Testing a local energy checked on a grid for a sum of exponentials

(a) A particle in three dimensions has H = −∇² + V with V = −12e^(−r) + e^(−2r) (ħ²/2m = 1). E₀ is its lowest energy. The ground state has no node, so work among s states. On u = rψ, with u(0) = 0, H acts as −u″ + Vu. Put z = 1 − e^(−r) ∈ (0, 1), so that z′ = 1 − z and V = −11 + 10z + z². Let C be the least value of Hξ/ξ at z = 1/4, 1/2 and 3/4, where ξ > 0 stands for u and has −ξ′/ξ = 11z/4 − 3/(4z). Prove or refute the claim E₀ ≥ C.
(b) As in (a), with V = −60e^(−r) + e^(−2r) (which becomes −59 + 58z + z²) and −ξ′/ξ = 7z − 1/z.

Bounds are rounded outwards (lower ones down, upper ones up), energy variances are rounded up, and in the proof C is rounded towards E₀. Gaps and percentages come from the rounded numbers as printed.

(a) The local energy is −11 + 10z + z² + (3/(4z²) − 3/(4z) + 11/4 − 11z/4) − (9/(16z²) − 33/8 + 121z²/16) = 3/(16z²) − 3/(4z) − 33/8 + 29z/4 − 105z²/16, with the values
  z = 1/4: 3 − 3 − 33/8 + 29/16 − 105/256 = −697/256
  z = 1/2: 3/4 − 3/2 − 33/8 + 29/8 − 105/64 = −185/64
  z = 3/4: 1/3 − 1 − 33/8 + 87/16 − 945/256 = −2339/768
so C = −2339/768 < −3.045. But as z → 1 it tends to 3/16 − 3/4 − 33/8 + 29/4 − 105/16 = −4, which is lower, so Barta's inequality with ξ does not give C.

For real W(r), integrating ‖u′ + Wu‖² by parts gives H = A†A + U, with A = d/dr + W and U = V + W′ − W² (it is enough to treat u that vanish near r = 0). As A†A ≥ 0, E₀ ≥ inf U, and a number lies under U if the difference can be written with no negative term. With W = a/z + bz + kz², U = −(a² + a)/z² + a/z − 2ab + b − 11 + (−2ak − b + 2k + 10)z + (−b² − 2k + 1)z² − 2bkz³ − k²z⁴, and inf U is largest near a = −0.884, b = 3.62 and k = −1.17. For W = −7/(8z) + 29z/8 − 5z²/4,
  W′ = 7/(8z²) − 7/(8z) + 29/8 − 49z/8 + 5z²/2 and W² = 49/(64z²) − 203/32 + 35z/16 + 841z²/64 − 145z³/16 + 25z⁴/16
  U = 7/(64z²) − 7/(8z) − 33/32 + 27z/16 − 617z²/64 + 145z³/16 − 25z⁴/16
  z²(U + 869/300) = 7/64 − 7z/8 + 4477z²/2400 + 27z³/16 − 617z⁴/64 + 145z⁵/16 − 25z⁶/16 = (z − 3/5)²[(z − 3/10)²[z(25/4 − 25z/16) + 51/16] + (1/4)(z − 3/16)² + 29/76800] + 7/2500 ≥ 0
so E₀ ≥ −869/300 > −2.897. That exceeds C, so the claim is true here.

Upper bound. The mean energy of any trial state is at least E₀. The state u = z e^(−ar) has ⟨zⁿ⁺¹⟩/⟨zⁿ⟩ = (n + 3)/(2a + n + 3), and kinetic energy a(a + 1). So ⟨H⟩ = a(a + 1) − 11 + 30/(2a + 3) + 6/((a + 2)(2a + 3)), which has a minimum near a = 0.929, and a = 1 gives E₀ ≤ 2 − 11 + 6 + 2/5 = −13/5 = −2.6.

A more flexible state does better. Take u = (1 + 8z/3)φ with φ = z e^(−4r/3), so that u′/φ = 1/z + 3 − 80z/9. Averaging over the normalized φ², ⟨zⁿ⁺¹⟩/⟨zⁿ⟩ = 3(n + 3)/(3n + 17), so ⟨1/z²⟩ = 77/9, ⟨1/z⟩ = 7/3, ⟨z⟩ = 9/17, ⟨z²⟩ = 27/85, ⟨z³⟩ = 81/391 and ⟨z⁴⟩ = 729/5083. Then
  norm = ⟨1 + 16z/3 + 64z²/9⟩ = 1 + 48/17 + 192/85 = 517/85
  kinetic = ⟨1/z² + 6/z − 79/9 − 160z/3 + 6400z²/81⟩ = 77/9 + 14 − 79/9 − 480/17 + 1280/51 = 1628/153
  potential = ⟨−11 − 146z/3 − 215z²/9 + 688z³/9 + 64z⁴/9⟩ = −11 − 438/17 − 129/17 + 6192/391 + 5184/5083 = −139766/5083
and E₀ ≤ (1628/153 − 139766/5083)/(517/85) < −2.771.

So −2.897 ≤ E₀ ≤ −2.771, a gap of 4.5% of the binding energy. Numerically (uncertified) E₀ ≈ −2.7814. On the same scale the lower bound misses it by 4.2%, and the upper bounds −2.600 and −2.771 by 6.5% and 0.37%. C ≈ −3.0456 lies below the numerical E₀ by 9.5% of that scale.

(b) The local energy is −59 + 58z + z² + (1/z² − 1/z + 7 − 7z) − (1/z² − 14 + 49z²) = −1/z − 38 + 51z − 48z², with the values
  z = 1/4: −4 − 38 + 51/4 − 3 = −129/4
  z = 1/2: −2 − 38 + 51/2 − 12 = −53/2
  z = 3/4: −4/3 − 38 + 153/4 − 27 = −337/12
so C = −129/4 = −32.25. But at z = 1/20 it is −20 − 38 + 51/20 − 3/25 = −5557/100, which is lower, so Barta's inequality with ξ does not give C.

Let E₁ be the bottom of the rest of the spectrum in this sector. The Hulthén potential V₀ = −13/z has levels eₙ = −(13 + (n + 1)²)²/(2n + 2)² while (n + 1)² < 13, and a continuum from −13. Since
  z(V − V₀ + 4) = 13 − 55z + 58z² + z³ = z(z − 1/2)² + 59(z − 221/472)² + 247/3776 ≥ 0
min–max gives E₁ ≥ −289/16 − 4 = −353/16 > −45/2. If E₁ ≥ ρ, then (H − E₀)(H − ρ) ≥ 0, so a state of mean energy η < ρ and variance σ² gives Temple's bounds η − σ²/(ρ − η) ≤ E₀ ≤ η.

For u = (1 + 4z)φ with φ = z e^(−3r), (H + 29)u = (−1/z + 26 − 162z + 233z² + 4z³)φ. Averaging over the normalized φ², ⟨zⁿ⁺¹⟩/⟨zⁿ⟩ = (n + 3)/(n + 9), so ⟨1/z²⟩ = 28, ⟨1/z⟩ = 4, ⟨z⟩ = 1/3, ⟨z²⟩ = 2/15, ⟨z³⟩ = 2/33, ⟨z⁴⟩ = 1/33, ⟨z⁵⟩ = 7/429 and ⟨z⁶⟩ = 4/429. Then
  ‖u‖² = ⟨1 + 8z + 16z²⟩ = 1 + 8/3 + 32/15 = 29/5
  (u, (H + 29)u) = ⟨−1/z + 22 − 58z − 415z² + 936z³ + 16z⁴⟩ = −4 + 22 − 58/3 − 166/3 + 624/11 + 16/33 = 6/11
  ‖(H + 29)u‖² = ⟨1/z² − 52/z + 1000 − 8890z + 38352z² − 75284z³ + 52993z⁴ + 1864z⁵ + 16z⁶⟩ = 28 − 208 + 1000 − 8890/3 + 25568/5 − 13688/3 + 52993/33 + 13048/429 + 64/429 = 31469/715
so η = −29 + (6/11)/(29/5) = −9221/319 and σ² = (31469/715)/(29/5) − (30/319)² < 7.58. Thus E₀ ≥ −9221/319 − 7.58/(−45/2 + 9221/319) > −30.09. That exceeds C, so the claim is true here.

So −30.09 ≤ E₀ ≤ −28.90, a gap of 4.1% of the binding energy. Numerically (uncertified) E₀ ≈ −29.350. On the same scale the lower bound misses it by 2.5%, and the upper by 1.5%. C = −32.25 lies below the numerical E₀ by 9.9% of that scale.